Blume–Capel model on the hyperoctagon lattice, with J₁, h and D

The infinite hyperoctagon lattice has sites (1,0,−1), (0,0,0), (−1,1,0), (0,−1,1), repeated with periods (2,2,2), (2,−2,2) and (−2,2,2), with metric R² = x² + y² + z². Each site has a spin S = 0 or ±1, and H = Σ J SᵢSⱼ + Σ D Sᵢ² − Σ h Sᵢ, counting each pair once, with couplings labelled by symmetry class.

class | R² | example | pairs per site
1 | 2 | (0,0,0) to (−1,1,0) | 3/2

Bound the ground-state energy per site, E₀, for (J₁, h, D) = (5, 14, 4), (3, 1, 2) and (−6, 1, 2).

With spatial averages M = ⟨S⟩, Q = ⟨S²⟩ and C = ⟨SᵢSⱼ⟩, the energy per site is E = (3/2)J₁C₁ − hM + DQ. An inequality that holds in every state of a small cluster can be averaged over all the cluster's symmetry images. That makes it a linear constraint on these moments in any configuration, periodic or not. Below, a, b, c, … are the values on a cluster's sites, in order, and brackets give the classes of their pairs. Each step adds a constraint that the last optimum violates, and minimizes E again. The steps were picked from a wider search, with the final certificate known.

For (5, 14, 4), E = −14M + 4Q + (15/2)C₁. Term by term, E ≥ −43/2 at the moments (M, Q, C₁) = (1, 0, −1).
On the site a (0,0,0), the integer N = a has ⟨N⟩ = M and ⟨N²⟩ = Q, so N(N−1) ≥ 0 gives L₁ = −M + Q ≥ 0. It was −1 at the last optimum; now linear programming gives E ≥ −35/2 at (1, 1, −1).
On (0,0,0), (−1,1,0) [in class 1], (a+b−1)(a+b−2) ≥ 0 gives L₂ = 1 − 3M + Q + C₁ ≥ 0. It was −2; now E ≥ −49/6 at (1/3, 1, −1).
On the sites of L₂, (a+b)(a+b−1) ≥ 0 gives L₃ = −M + Q + C₁ ≥ 0. It was −1/3; now E ≥ −27/4 at (1/2, 1, −1/2).
On the sites of L₂, −a − b + ab ≥ −1 in all 3² states, so L₄ = 1 − 2M + C₁ ≥ 0. It was −1/2; now E ≥ −5 at (1/2, 1/2, 0).
The certificate is E + 5 = (3/2)L₁ + (5/2)L₃ + 5L₄, in which no term is negative. From above, a search of periodic cells suggests S = +1 where 2x + y ≡ 0, 1 mod 4; otherwise S = 0 (8-site cell). Per cell SᵢSⱼ sums to 0 over 12 pairs, which matches the optimum, so E₀ = −5.
Relative to the ordering energy (a uniformly random configuration’s energy minus this one’s), 8/3 + 5 = 23/3, the gap went 215%, 163%, 41%, 23%, 0, and dropping one constraint reopens it to 33% (L₃) or 23% (L₄). Dropping just L₁ costs nothing. For general couplings the multipliers are (h + D − 3J₁)/2 on L₁, (3J₁ − h + D)/2 on L₃ and (h − D)/2 on L₄. Varying h alone, the proof holds for 11 ≤ h ≤ 19. Below 11 the structure is beaten by S = −1 where 2x + y ≡ 0, 1 mod 4; otherwise S = +1 (8-site cell), with moments (0, 1, −1). Above 19 it is beaten by S = +1 everywhere, with moments (1, 1, 1).

For (3, 1, 2), E = −M + 2Q + (9/2)C₁. With L₁ to L₄, E ≥ −7/2 at (−1, 0, −1).
On the sites of L₂, (a+b)(a+b+1) ≥ 0 gives L₅ = M + Q + C₁ ≥ 0. It was −2; now E ≥ −5/2 at (0, 1, −1).
The certificate is E + 5/2 = (3/2)L₃ + (1/2)L₅ + (5/2)(1 + C₁). Take S = −1 where 2x + y ≡ 0, 1 mod 4; otherwise S = +1 (8-site cell). Per cell SᵢSⱼ sums to −12 over 12 pairs, which matches the optimum, so E₀ = −5/2.
Relative to the ordering energy, 4/3 + 5/2 = 23/6, the gap went 26%, 0, and dropping one constraint reopens it to 26% (L₅). Dropping just L₃ costs nothing. As Q = 1 + (1/2)L₃ + (1/2)L₅ − (1 + C₁), and Q ≤ 1 always, any configuration within ε of E₀ has 1 − (2/5)ε ≤ Q ≤ 1.

For (−6, 1, 2), E = −M + 2Q − 9C₁. With L₁ to L₅, E ≥ −9 at (0, 0, 1).
On the sites of L₂, (a−b)(a−b−1) ≥ 0 gives L₆ = Q − C₁ ≥ 0. It was −1; now E ≥ −8 at (1, 1, 1).
The certificate is E + 8 = L₁ + L₆ + 8(1 − C₁). Take S = +1 everywhere. Per cell SᵢSⱼ sums to 6 over 6 pairs, which matches the optimum, so E₀ = −8.
Relative to the ordering energy, 4/3 + 8 = 28/3, the gap went 11%, 0, and dropping one constraint reopens it to 11% (L₆). Dropping just L₁ costs nothing. For general couplings the multipliers are h on L₁, D − h on L₆ and (2h − 3J₁ − 2D)/2 on (1 − C₁). Varying h alone, the proof holds for 0 ≤ h ≤ 2.

The searches whose results were kept took 0.2 s.